Temple's bound for an excited level of LiH₄⁶⁺ as a piece of the body-centred cubic lattice

Nuclei 1–5, of charges 1, 1, 1, 1, 3, are fixed at (0,0,1), (0,2,1), (1,1,0), (1,1,2) and (2,2,1), in units of 1.5/√3. An electron in ℝ³, at distances r₁, …, r₅ from them, has H = −½Δ − 1/r₁ − 1/r₂ − 1/r₃ − 1/r₄ − 3/r₅ in atomic units. We enclose the lowest level E that transforms like z under Cs, about the centroid, from a trial function's mean ⟨H⟩ and variance σ².

Bounds are rounded outwards (lower ones down, upper ones up), and gaps come from the printed numbers. Each basis's ⟨H⟩ and Eckart's numerator are rounded up, and ρ and Eckart's denominator down.

The point group Cs makes the sites within {3,4} equivalent. The distances, which the sums use unrounded, are
site | to 1 | to 2 | to 3 | to 4 | to 5 | others' charge/distance, summed
1 | 0 | 1.73 | 1.5 | 1.5 | 2.45 | 3.14
2 | 1.73 | 0 | 1.5 | 1.5 | 1.73 | 3.64
3 | 1.5 | 1.5 | 0 | 1.73 | 1.5 | 3.91
5 | 2.45 | 1.73 | 1.5 | 1.5 | 0 | 2.32

All trial functions below have E's symmetry. If ρ is at most the next level of that symmetry, then ⟨(H−E)(H−ρ)⟩ ≥ 0, so E ≥ ⟨H⟩ − σ²/(ρ − ⟨H⟩) once ⟨H⟩ < ρ. Birman–Schwinger with N Sturmian shells on each of the 5 sites and a bounded tail certifies these floors under the first three such levels:
N | lowest | second | third | time
2 | −4.60 | −3.97 | −3.31 | 30 ms
4 | −3.72 | −2.67 | −2.24 | 20 ms
6 | −3.68 | −2.56 | −2.21 | 70 ms
8 | −3.67 | −2.54 | −2.20 | 0.3 s
11 | −3.665 | −2.533 | −2.199 | 2.6 s
So take ρ = −2.54.

As a first trial function u, add up
7e^(−0.4rᵢ²) + 10e^(−2rᵢ²) + 2e^(−12rᵢ²) for i = 3, and its negative for i = 4.
With T = −½Δ and V = T − H, normalized u has ⟨T⟩ = 1.552, ⟨V⟩ = 4.977, ‖Tu‖² = 5.090, 2⟨Tu,Vu⟩ = 20.703 and ⟨V²⟩ = 28.261. So ⟨H⟩ is in [−3.425, −3.424] and σ² = ‖Hu‖² − ⟨H⟩² ≈ 5.090 − 20.703 + 28.261 − 11.729, from unrounded integrals, is at most 0.919, which gives E ≥ −3.425 − 0.919/0.884 ≥ −4.47.

Now give each site Gaussians with exponents 0.04×2.5ʲ, j = 0–32 for s, 0–16 for p, 0–7 for d and 2–5 for f, and keep their combinations of that symmetry; the interval integrals take 9.2 s. Temple uses the Ritz vector, and Lehmann's bound is Temple's maximized over the basis, which grows in j or in angular momentum, whichever gives the smaller σ². The split is the percentage of σ² within 0.06 of a site, from 0.06 to 0.6, and beyond 0.6 (uncertified).
basis | size | ⟨H⟩ | σ² ≤ | split | Temple | Lehmann | its gap/(−E)
s, j≤4 | 5 | −3.448 | 1.13 | 30/46/24 | −4.70 | −4.49 | 28%
s, j≤7 | 8 | −3.470 | 0.654 | 43/22/35 | −4.18 | −4.10 | 17%
sp, j≤7 | 56 | −3.655 | 0.308 | 74/15/11 | −3.94 | −3.79 | 3.7%
sp, j≤11 | 84 | −3.6558 | 0.0975 | 48/17/35 | −3.744 | −3.724 | 1.9%
spd, j≤11 | 172 | −3.6622 | 0.0467 | 95/2/3 | −3.704 | −3.683 | 0.57%
spd, j≤16 | 207 | −3.66229 | 0.00670 | 68/11/21 | −3.6683 | −3.6674 | 0.14%
spd, j≤21 | 212 | −3.66229 | 0.00280 | 24/26/50 | −3.6648 | −3.6642 | 0.052%
spdf, j≤21 | 276 | −3.662409 | 0.000582 | 81/6/13 | −3.66293 | −3.66290 | 0.013%
spdf, j≤26 | 281 | −3.662409 | 0.000166 | 31/23/46 | −3.66256 | −3.66254 | 0.0036%
spdf, j≤32 | 287 | −3.6624093 | 0.000123 | 7/31/62 | −3.662519 | −3.662497 | 0.0024%
In the last row Temple's bound is 0.000123/1.12 ≈ 0.00011 under ⟨H⟩, and beats the Sturmian floor −3.665.

Raising the top exponent from 954 to 93132 divides σ² by 7.0 and lifts Temple's bound by 0.036, while the unrounded ⟨H⟩ moves by 2×10⁻⁶. In the row sp, j≤7, Lehmann's vector cuts Temple's error, measured from −3.6624093, 2.2-fold although only 47% of it is the wanted state; 52% is the last row's second Ritz state, at −2.53.

Leaving out some of the 287 functions moves the two unrounded bounds as follows:
left out | ⟨H⟩ rises by | Lehmann falls by
j>11 | 1.8×10⁻⁶ | 0.019
exponents up to 0.1 | 8.4×10⁻⁷ | 2.7×10⁻⁶
p | 0.016 | 0.023
d | 0.0034 | 0.020
f | 0.00012 | 0.0013
those on {1} | 6.4×10⁻⁵ | 0.00064
those on {2} | 0.00018 | 0.0023
those on {3,4} | 0.053 | 0.091
those on {5} | 0.013 | 0.016

The second level's floor from N = 2, −3.97, is under E itself and can't serve as ρ. With ρ = −2.67 from N = 4, Temple's last gap would be 0.00012 in place of 0.00011. Lehmann's method with two levels under ρ = −2.2 gives E ≥ −3.662477. Its floor for the second level of this symmetry, with the second Ritz value, puts that level in [−2.53021, −2.52987], which is [1.13219, 1.13261] above E. By Eckart's inequality, at most (⟨H⟩ − E)/(ρ − E) ≤ 6.8×10⁻⁵/1.12 ≤ 6.1×10⁻⁵ of the last Ritz vector's squared norm lies outside the true state. Altogether −3.662477 ≤ E ≤ −3.6624093.